Bound states of a network with eight attractive vertices and four leads

The wires are AB, AD, DE, DF, GH, GI, HK, KL of length 1; BC, BJ, FG, GJ of length 2. Half-infinite leads start at B, C, H and K. A continuous ψ has the energy ∫ψ′² + Σαψ(vertex)², with α = −2 at A, C, G and I; α = −1 at E, F, J and K; α = 0 at D, H and L; α = 1 at B. Count the levels λ = −κ² below the continuum, and bound them.

Bounds on λ and κ are rounded outwards (lower ones down, upper ones up), and for the supersolution κ coth κℓ is rounded down and κ/sinh κℓ up. Percentages and factors come from the printed bounds, and are rounded up.

For given vertex values, named after the vertices, the least energy is approached with ψ linear on the wires and nearly constant on the leads:

3B² − 3C²/2 + 3D² + F²/2 + G² + 2H² − I² + K² + L² − 2AB − 2AD − BC − BJ − 2DE − 2DF − FG − 2GH − 2GI − GJ − 2HK − 2KL
= −(3/2)(C + B/3)² − (I + G)² + (L − K)² + (19/6)(B − 6A/19 − 3J/19)² − (6/19)(A + 19D/6 + J/2)² + (1/2)(F − 2D − G)² + 2(H − G/2 − K/2)² − (1/2)(K + G)² + (3/2)(G − 2D/3 − J/3)² − (1/6)(J − D)² + (11/3)(D − 3E/11)² − (3/11)E².

With six negative squares, there are exactly six negative levels.

Cutting every wire at its midpoint lowers all levels, and forcing ψ = 0 at a vertex's neighbours raises the lowest. Either way, each attractive vertex is left at the centre of a star, whose κ solves one equation.

vertex | cut star | pinned star
A | κ[2 tanh(κ/2)] = 2, κ ≤ 1.544 | unbound: Σ1/ℓ = 2 ≥ 2
C | κ[1 + tanh(κ)] = 2, κ ≤ 1.109 | κ[1 + coth(2κ)] = 2, κ ≥ 0.98
E | κ[tanh(κ/2)] = 1, κ ≤ 1.544 | unbound: Σ1/ℓ = 1 ≥ 1
F | κ[tanh(κ/2) + tanh(κ)] = 1, κ ≤ 0.888 | unbound: Σ1/ℓ = 3/2 ≥ 1
G | κ[2 tanh(κ/2) + 2 tanh(κ)] = 2, κ ≤ 0.888 | unbound: Σ1/ℓ = 3 ≥ 2
I | κ[tanh(κ/2)] = 2, κ ≤ 2.4 | κ[coth(κ)] = 2, κ ≥ 1.91
J | κ[2 tanh(κ)] = 1, κ ≤ 0.772 | unbound: Σ1/ℓ = 1 ≥ 1
K | κ[1 + 2 tanh(κ/2)] = 1, κ ≤ 0.624 | unbound: Σ1/ℓ = 2 ≥ 1

So −5.76 ≤ λ₁ ≤ −3.64.

For given vertex values, the least energy plus κ²∫ψ² is a quadratic form. Its matrix Q has the diagonal α + κ×(leads) + Σκ coth κℓ and the off-diagonals −κ/sinh κℓ. At κ = 1.98, (κ coth κℓ, κ/sinh κℓ) is (2.056, 0.558) for ℓ = 1; (1.981, 0.076) for ℓ = 2. Rounded down and applied to (1, 1, 1, 1, 1, 1, 2, 1, 20, 1, 1, 1), Q gives

A: 2.112×1 − 0.558×(1 + 1) = 0.996
B: 8.998×1 − 0.558×1 − 0.076×(1 + 1) = 8.288
C: 1.961×1 − 0.076×1 = 1.885
D: 6.168×1 − 0.558×(1 + 1 + 1) = 4.494
E: 1.056×1 − 0.558×1 = 0.498
F: 3.037×1 − 0.558×1 − 0.076×2 = 2.327
G: 6.074×2 − 0.076×(1 + 1) − 0.558×(1 + 20) = 0.278
H: 6.092×1 − 0.558×(2 + 1) = 4.418
I: 0.056×20 − 0.558×2 = 0.004
J: 2.962×1 − 0.076×(1 + 2) = 2.734
K: 5.092×1 − 0.558×(1 + 1) = 3.976
L: 2.056×1 − 0.558×1 = 1.498

Such a positive vector with no negative row (a supersolution) makes Q positive semidefinite, so λ₁ ≥ −3.9204. In general Q has one negative pivot for each level below −κ². Take the pivots from A to L.

At κ = 1.975 they are 2.11, 8.83, 1.95, 6.01, 1.00, 2.97, 6.06, 6.03, 0.00053, 2.86, 4.98, 1.99, and at 1.974 the negative one is I's −0.00044, so −3.9007 ≤ λ₁ ≤ −3.8966.
At κ = 1.035 they are 0.668, 4.45, 0.088, 2.64, 0.066, 0.046, 1.29, 3.15, −1.31, 0.372, 2.48, 1.05, and at 1.034 the negative ones are G's −4.2 and I's −0.50, so −1.0713 ≤ λ₂ ≤ −1.0691.
At κ = 0.985 they are 0.609, 4.14, −0.0099, 3.03, 0.063, 0.166, 2.19, 3.26, −1.06, 0.991, 2.38, 0.997, and at 0.984 the negative ones are C's −0.012, F's −0.10 and I's −0.92, so −0.9703 ≤ λ₃ ≤ −0.9682.
At κ = 0.504 they are 0.167, −1.62, −0.726, 19.5, 0.036, 0.633, 1.20, 1.90, −1.99, 0.011, 0.979, 0.144, and at 0.503 the negative ones are B's −1.6, C's −0.73, I's −2.0 and L's −2.6, so −0.2541 ≤ λ₄ ≤ −0.2530.
At κ = 0.388 they are 0.099, −5.94, −0.981, 9.54, −0.050, 0.745, 1.02, 1.55, −2.45, 0.128, 0.909, 0.0026, and at 0.387 the negative ones are B's −6.0, C's −0.98, E's −0.051, I's −2.5 and L's −0.0030, so −0.15055 ≤ λ₅ ≤ −0.14976.
At κ = 0.234 they are 0.036, −23.7, −1.22, 7.09, −0.120, 0.575, 0.704, 0.876, −4.60, −0.102, 0.965, 0.00041, and at 0.233 the negative ones are B's −24, C's −1.2, E's −0.12, I's −4.6, J's −0.10 and L's −0.0038, so −0.05476 ≤ λ₆ ≤ −0.05428.

Against those upper bounds, κ² of the deepest cut stars overstates the binding energies by at most 48%, a factor of 2.3, a factor of 2.5, a factor of 4.9, a factor of 5.3 and a factor of 15, and the supersolution, with κ set just above the numerical ground state's, overstates the first by at most 0.62%.

With R the inverse of the zero-energy form's matrix, changing one α by −1/Rᵥᵥ makes that form singular, and a level passes through zero.

vertex | α | Rᵥᵥ | the count becomes
A | −2 | −14/3 | 5 for α ≥ −25/14 ≈ −1.79
B | 1 | 0 | 6 for every α
C | −2 | −2/3 | 5 for α ≥ −1/2
D | 0 | 0 | 6 for every α
E | −1 | −11/3 | 5 for α ≥ −8/11 ≈ −0.727
F | −1 | 2 | 7 for α < −3/2
G | −2 | 0 | 6 for every α
H | 0 | 0 | 6 for every α
I | −2 | −1 | 5 for α ≥ −1
J | −1 | −6 | 5 for α ≥ −5/6 ≈ −0.833
K | −1 | −2 | 5 for α ≥ −1/2
L | 0 | −1 | 5 for α ≥ 1